Barta bounds for the 3dδ level of LiHe⁴⁺ at R = 3

An electron in ℝ³ has H = −½Δ − 3/r_A − 2/r_B in atomic units, with A and B fixed 3 apart. With ξ = (r_A+r_B)/3 and η = (r_B−r_A)/3, 3dδ is ρ²e^(2iφ)f(ξ)g(η), in cylindrical ρ and φ, where f has no node and g has no node. We enclose its energy E without any integral.

Bounds are rounded outwards (lower ones down, upper ones up). Gaps come from the printed bounds.

The atomic ψ = ρ²e^(2iφ)exp(−r_A) has Hψ/ψ = −1/2 − 2/r_B, which has no floor. With both cusps, ρ²e^(2iφ)exp(−r_A − (2/3)r_B) has Hψ/ψ = −13/18 − (2/3)cos θ, where AB subtends θ at the electron, so −25/18 ≤ E ≤ −1/18.

For E = −(2/9)p², 2r_Ar_B(H−E) acts on fg as the sum of
X = −(ξ²−1)∂² − 6ξ∂ + p²(ξ²−1) − 15ξ and Y = −(1−η²)∂² + 6η∂ + p²(1−η²) − 3η.
X's lowest eigenvalue α and Y's lowest β grow with p and cancel at 3dδ, so α + β ≥ 0 at some p proves E ≥ −(2/9)p². By Barta's inequality they lie within the ranges of Xf/f and Yg/g for positive trial functions.

From below, take p = 2.18, t = (ξ−1)/(ξ+1) in [0,1), and f = (ξ+1)^(0.45) e^(−2.18ξ)h(t). Then Xf/f has the term (4.36×3.45 − 15)ξ ≥ 0.042, and the rest is −3.312 − 1.1025t − [t(1−t)²h″ + (3 − 9.82t − 1.9t²)h′]/h. Put h = exp(∫v dt) with v = 0.1. That makes the rest
−3.612 − 0.1305t + 0.21t² − 0.01t³,
whose turning and end values are −3.6120 at t = 0, −3.6326 at 0.32 and −3.5425 at 1. Adding the ξ term's 0.042, α ≥ −3.591.
Put g = exp(∫v dη) with v = 0.58 + 0.69η. Then Yg/g = 4.7524 − 3η − 4.7524η² − (1−η²)(1.0264 + 0.8004η + 0.4761η²) + 6η(0.58 + 0.69η)
= 3.726 − 0.3204η − 0.0621η² + 0.8004η³ + 0.4761η⁴,
whose turning and end values are 3.6600 at η = −1, 3.8052 at −0.41, 3.6477 at 0.34 and 4.6200 at 1. So β ≥ 3.647, α + β ≥ 0.056, and E ≥ −(2/9)(2.18)² ≥ −1.057. Here and below, coefficients are shown rounded, but each step and value uses the exact ones.

From above, take p = 2.155, and f = (ξ+1)^(0.48) e^(−2.155ξ)h(t). Then Xf/f has the term (4.31×3.48 − 15)ξ ≤ −0.0012, and the rest is −3.5088 − 1.1904t − [t(1−t)²h″ + (3 − 9.66t − 1.96t²)h′]/h. Put h = exp(∫v dt) with v = 0.1. That makes the rest
−3.8088 − 0.2344t + 0.216t² − 0.01t³,
whose turning and end values are −3.8088 at t = 0, −3.8741 at 0.56 and −3.8372 at 1. Adding the ξ term's −0.0012, α ≤ −3.810.
Put g = exp(∫v dη) with v = 0.6 + 0.5η. Then Yg/g = 4.6440 − 3η − 4.6440η² − (1−η²)(0.86 + 0.6η + 0.25η²) + 6η(0.6 + 0.5η)
= 3.7840 − 1.0340η² + 0.6η³ + 0.25η⁴,
whose turning and end values are 2.4000 at η = −1, 3.7840 at 0, 3.5318 at 0.80 and 3.6000 at 1. So β ≤ 3.785, α + β ≤ −0.025, and E ≤ −(2/9)(2.155)² ≤ −1.032.

At p = 2.18, α's floor −3.591 becomes −4.38 without the coefficient 0.1. At p = 2.18, β's floor 3.647 becomes 1.14 without the coefficient 0.58 and −0.48 without the coefficient 0.69. Without (ξ+1)^(0.45), Xf/f would fall like −1.92ξ and give no bound.

Tuning p and the polynomials in the two exponents, of the listed degrees in t and η, gives these bounds on E. It starts from a fit to the finite-difference results below. The slack is how far the floors lie under α and β at the true p.
degrees | lower | upper | gap/(−E) | slack under α, β | time
0, 0 | −1.78 | −0.92 | 82% | 0.8, 7 | 2 ms
0, 1 | −1.39 | −0.98 | 39% | 0.8, 4 | 20 ms
1, 2 | −1.051 | −1.035 | 1.5% | 0.003, 0.09 | 60 ms
1, 3 | −1.0449 | −1.0407 | 0.40% | 0.003, 0.006 | 50 ms
2, 4 | −1.04454 | −1.04406 | 0.046% | 0.0002, 0.004 | 60 ms
3, 6 | −1.044319 | −1.044302 | 0.0016% | 1×10⁻⁶, 0.0001 | 70 ms
4, 8 | −1.04430990 | −1.04430948 | 4.0×10⁻⁵% | <10⁻⁶, 3×10⁻⁶ | 90 ms

Finite differences, uncertified, give E ≈ −1.04431 and α = −β ≈ −3.700. At degree 2, the best Yg/g touches its floor at −1.00 (weight 0.10) and 0.35 (weight 0.90), the weights being the Lagrange multipliers of the search for the highest floor. As a distribution these have ⟨η⟩ = 0.22 and ⟨η²⟩ = 0.21, against the true 0.18 and 0.18.